Bound states of a waveguide dead end with one lead

· · · A · · · ·
· · · B · · · ·
· · C D E · F ·
· G H I J K L ·
M N · · · O P →
Q · · · · · · ·

The lettered columns are 2, 2, 2, 2, 3, 2 and 2 wide, and the rows, from the top, 2, 3, 2, 2, 3 and 3 high. The arrow continues its row or column to infinity. With hard walls, bound the eigenvalues λₙ of −∇² below the continuum.

Bounds are rounded outwards (lower ones down, upper ones up). Gaps and binding energies come from the printed numbers.

The lead is 3 wide, so the continuum's edge is π²/9 = 1.096623. Hersch's method gives each shared border its own number p, and adds p∫ψ² over that border to the energy on one side and −p∫ψ² on the other, which changes nothing in total. Each piece then separates into intervals with these Robin coefficients at their ends (∞ at walls), and λ₁ is at least the lowest piece's level. The table gives each interval's two coefficients and its ground state, with rounded constants and coordinates measured within the piece, and adds up the exact levels, each rounded down.

piece | x ends: ground state | y ends: ground state | level ≥
A | (∞, ∞): sin(πx/2) | (−1.34, ∞): sinh(1.33(2−y)) | 2.467 − 1.761 = 0.706
B | (∞, ∞): sin(πx/2) | (−1.33, 1.34): sinh(1.33(3−y) + 2.8) | 2.467 − 1.769 = 0.698
C | (∞, −0.42): sin(0.341x) | (−0.05, ∞): sin(0.752(2−y)) | 0.116 + 0.565 = 0.681
D | (0.42, 0.19): cos(0.517x − 0.68) | (0.11, 1.33): sin(0.644(2−y) + 0.45) | 0.267 + 0.415 = 0.682
E | (−0.19, ∞): sin(0.363(3−x)) | (−0.06, ∞): sin(0.745(2−y)) | 0.131 + 0.555 = 0.686
F | (∞, ∞): sin(πx/2) | (−1.34, ∞): sinh(1.33(2−y)) | 2.467 − 1.761 = 0.706
G | (∞, −0.75): sinh(0.644x) | (0.63, ∞): sin(1.05(2−y)) | −0.415 + 1.112 = 0.697
H | (0.75, −0.28): sin(0.138x + 0.18) | (∞, 0.05): sin(0.816y) | 0.019 + 0.665 = 0.684
I | (0.28, 0.12): cos(0.427x − 0.58) | (∞, −0.11): sin(0.708y) | 0.182 + 0.501 = 0.683
J | (−0.12, 0.24): sin(0.100(3−x) + 0.39) | (∞, 0.06): sin(0.822y) | 0.009 + 0.675 = 0.684
K | (−0.24, −0.08): cosh(0.421(2−x) − 0.19) | (0.27, ∞): sin(0.927(2−y)) | −0.177 + 0.859 = 0.682
L | (0.08, ∞): sin(0.833(2−x)) | (−0.37, 1.34): sinh(0.0810(2−y) + 0.061) | 0.694 − 0.007 = 0.687
M | (∞, −0.53): sinh(0.213x) | (1.33, ∞): sin(0.856(3−y)) | −0.046 + 0.733 = 0.687
N | (0.53, ∞): sin(1.02(2−x)) | (∞, −0.63): sinh(0.596y) | 1.048 − 0.355 = 0.693
O | (∞, 0.01): sin(0.792x) | (∞, −0.27): sin(0.247y) | 0.626 + 0.060 = 0.686
P | (−0.01, 0.64): cos(0.462x + 0.022) | (∞, 0.37): sin(0.688y) | 0.213 + 0.473 = 0.686
Q | (∞, ∞): sin(πx/2) | (∞, −1.33): sinh(1.33y) | 2.467 − 1.767 = 0.700

The lead at P, with p = −0.64, has π²/9 − 0.64² ≥ 0.687. So λ₁ ≥ 0.681.

Cutting off a lead 1.5 widths down with a Robin wall of coefficient κ leaves a tail that costs at least its threshold minus κ². So λₙ is at least the smaller of that and the cut region's n-th level, which finite elements bound by Lehmann–Goerisch. The same functions, with tails that decay at the rate κ, give upper bounds. Binding is the edge minus the upper bound.

n | κ | lower | upper | binding/edge | gap/binding
1 | 0.5971 | 0.739902 | 0.739933 | 32.5% | 0.0087%
2 | 0.5238 | 0.822170 | 0.822179 | 25.0% | 0.0033%

Neumann cuts at the arrows' tails leave level 3 at or above 1.304, so exactly two levels lie below the edge. The maps give the trial probabilities in percent (uncertified), with the sign of ψ, or ± where both signs matter.

n = 1, with under 1% in the lead:
 ·  ·  · <1  ·  ·  ·
 ·  ·  ·  1  ·  ·  ·
 ·  ·  7 29 16  · <1
 · <1  7 22 16  1 <1
<1 <1  ·  ·  · <1  1
<1  ·  ·  ·  ·  ·  ·

n = 2, with 8% in the lead:
  ·   ·   ·  <1   ·   ·   ·
  ·   ·   ·  <1   ·   ·   ·
  ·   ·  <1  −1  <1   ·  <1
  ·  <1  <1  −1  <1 +12 +14
 <1  <1   ·   ·   · +23 +41
 <1   ·   ·   ·   ·   ·   ·